Frustrated array of π junctions at offset charge 1/2 on the zigzag chain: moment bootstrap

On the infinite zigzag chain (short bonds join i to i + 1, and long bonds i to i + 2), each site has a phase θ and an integer charge n = −i∂/∂θ. A site has 2 short bonds and 2 long bonds. With ν = n − 1/2 and θ_ij = θ_i − θ_j,
H = ½ Σ ν_i² + 0.2 Σ_short cos θ_ij + 0.1 Σ_long cos θ_ij.
Bound the ground-state energy per site, e.

Bounds and proved ranges are rounded outwards (lower ends down, upper ends up). Gaps come from the rounded bounds.

A first lower bound is an uncertainty relation. Let C + iS = −0.2 Σ_short exp i(θ − θ_j) − 0.1 Σ_long exp i(θ − θ_j) around a site, so that C² + S² ≤ 0.36. For A = ν − i(2/3)S, A†A ≥ 0 reads ν² ≥ (2/3)C − (4/9)S². A site's energy is at least ½ν² − ½C ≥ (2/9)C² − (1/6)C − 0.08, so e ≥ −0.11125. Using instead ν² ≥ 1/4 and C ≤ 0.6 gives −0.175.

Trial states give the upper bounds 0.0816 from a mean-field product with ⟨n⟩ = 0.50 and |⟨exp iθ⟩| = 0.58; 0.0763 from a product of clusters of 3 sites; 0.0793, 0.0736, 0.0694 and 0.0691 from matrix-product states of bond dimension 2, 4, 8 and 12.

The bootstrap works with the moments of a large periodic lattice's ground state, which stays a ground state when averaged over the space group, complex conjugation, the global phase and (θ, ν) → (−θ, −ν). Let 1 be a neighbour of site 0 across a short bond and 2 be a neighbour across a long bond, with a prime for another such neighbour, and average over the choices. Products are Weyl-ordered. Then
e = ½⟨ν²⟩ + 0.2⟨cos(θ₀ − θ₁)⟩ + 0.1⟨cos(θ₀ − θ₂)⟩.
Minimizing this under constraints that the ground state obeys gives a lower bound. For any operators O, the matrix ⟨O†O′⟩ is positive (positivity), and ⟨[H, O]⟩ = 0 (stationarity). As no O can lower the energy, the matrix G(O, O′) = ½⟨O†[H, O′] + O′†[H, O]⟩ is positive too (stability). For example,
⟨[H, ν₀ exp i(θ₀ − θ₁)]⟩ = 0.1 + 0.1⟨cos(θ₁ − θ₁′)⟩ + 0.1⟨cos(θ₁ − θ₂)⟩ − ⟨ν₀ν₁ cos(θ₀ − θ₁)⟩ + ⟨ν₀² cos(θ₀ − θ₁)⟩ − 0.1⟨cos(2θ₀ − 2θ₁)⟩ − 0.1⟨cos(2θ₀ − θ₁ − θ₁′)⟩ − 0.1⟨cos(2θ₀ − θ₁ − θ₂)⟩ = 0
⟨[H, ν₀ exp i(θ₀ − θ₂)]⟩ = 0.05 + 0.2⟨cos(θ₁ − θ₂)⟩ + 0.05⟨cos(θ₂ − θ₂′)⟩ − ⟨ν₀ν₂ cos(θ₀ − θ₂)⟩ + ⟨ν₀² cos(θ₀ − θ₂)⟩ − 0.05⟨cos(2θ₀ − 2θ₂)⟩ − 0.2⟨cos(2θ₀ − θ₁ − θ₂)⟩ − 0.05⟨cos(2θ₀ − θ₂ − θ₂′)⟩ = 0
G(ν, ν) = −0.2⟨cos(θ₀ − θ₁)⟩ − 0.1⟨cos(θ₀ − θ₂)⟩
G(exp(iθ), exp(iθ)) = 1/2
G(ν exp(iθ), ν exp(iθ)) = 1/8 + (3/2)⟨ν²⟩ − 0.2⟨cos(θ₀ − θ₁)⟩ − 0.1⟨cos(θ₀ − θ₂)⟩
G(exp(iθ), ν exp(iθ)) = 1/4 + ⟨ν²⟩

The first rung is positivity for the operators 1, ν₀, and ν_j and exp ±iθ_0j for the 4 neighbours j of site 0. Later rungs add stationarity and stability, which grow with the moments in use, and these groups of operators (not counting any that the first rung has):
phases (29 operators): exp iθ within seven steps
far (42 operators): ν and exp iθ_ij on bonds with an end within two steps
two-step (20 operators): exp iθ_ik for two-step paths ijk that contain site 0
doubles (44 operators): exp 2iθ_ij on bonds at site 0, and exp ±i(θ_ji + θ_jk) for paths ijk that contain site 0
kicks (26 operators): exp iθ_i times 1, ν_i, ν_j or exp iθ_ij on the same bonds
currents (16 operators): ν_i exp ±iθ_ij there
integers: ⟨O†N(N − 1)O′⟩ is positive for phase factors O, as N = n₀ or n₀ + n_j is a whole number
Each dual certificate is checked in interval arithmetic. Its residual is controlled by a priori bounds from ⟨ν²⟩ ≤ 0.86, which holds because e is at most the energy of n = 0.

Each row keeps the earlier constraints. Where there was a choice, the first column shows the gap that each candidate would leave, and the best was taken. Gaps to 0.0691 are relative to the best trial state's gain over the state n = 0, which is 1/8 − 0.0691 = 0.0559.
gap if added | added | moments | largest matrix | e ≥ | gap | seconds (other candidates excluded)
– | first rung | 15 | 14 | −0.0454 | 205% | 0.01
phases 205%, far 200%, two-step 186%, doubles 179%, kicks 169%, currents 170%, integers 102%, stationarity 205%, stability 205% | integers | 89 | 14 | 0.0119 | 102% | 0.02
phases 102%, far 98%, two-step 83%, doubles 76%, kicks 56%, currents 61%, stationarity 102%, stability 102% | kicks | 107 | 26 | 0.0380 | 56% | 0.05
phases 43%, far 54%, two-step 54%, doubles 53%, currents 51%, stationarity 51%, stability 50% | phases | 179 | 50 | 0.0452 | 43% | 0.1
far 43%, two-step 43%, doubles 43%, currents 38%, stationarity 39%, stability 42% | currents | 183 | 50 | 0.0477 | 38% | 0.1
far 36%, two-step 36%, doubles 37%, stationarity 36%, stability 36% | stability | 526 | 50 | 0.0491 | 36% | 0.5
far 32%, two-step 32%, doubles 34%, stationarity 34% | far | 675 | 72 | 0.0511 | 32% | 0.9
two-step 31%, doubles 28%, stationarity 30% | doubles | 1150 | 116 | 0.0535 | 28% | 3
two-step 27%, stationarity 27% | two-step | 1246 | 130 | 0.0542 | 27% | 3
– | stationarity | 1246 | 130 | 0.0546 | 26% | 4
The last rung has 132 stationarity equations. Its gap is 161% without integers, 33% without currents, 29% without doubles, 28% without far, 27% without stability, 27% without two-step, 27% without stationarity, 27% without kicks and still 26% without phases.

Some optimal moments of the first and last rungs follow. They are uncertified, and quantities at an optimum use their unrounded values. Extremizing a moment on the last rung, with the energy held below the best trial state's, proves a range for it. A dash marks a first-rung moment that isn't in e, or a range that wasn't calculated.
moment | first rung | last rung | proved range
⟨ν²⟩ | 0.053 | 0.259 | 0.254 to 0.296
⟨cos(θ₀ − θ₁)⟩ | −0.25 | −0.28 | −0.43 to −0.09
⟨cos(θ₀ − θ₂)⟩ | −0.22 | −0.20 | −0.43 to 0.23
⟨ν₀ν₁⟩ | – | −0.075 | –
⟨cos(2θ₀ − 2θ₁)⟩ | – | −0.028 | –
At the last optimum, G(exp(iθ), ν exp(iθ))² ≤ G(exp(iθ), exp(iθ)) G(ν exp(iθ), ν exp(iθ)) reads 0.509² ≤ 0.500 × 0.589. In all, 0.0546 ≤ e ≤ 0.0691.

With integers, kicks, phases, currents and stability added, at other Josephson couplings:
factor | e ≥ | trial state's e | ⟨ν²⟩
1/4 | 0.1076 | 0.1121 | 0.249 to 0.264
1/2 | 0.0891 | 0.0985 | 0.249 to 0.281
2 | −0.041 | 0.005 | 0.24 to 0.41
4 | −0.238 | −0.159 | 0.25 to 0.56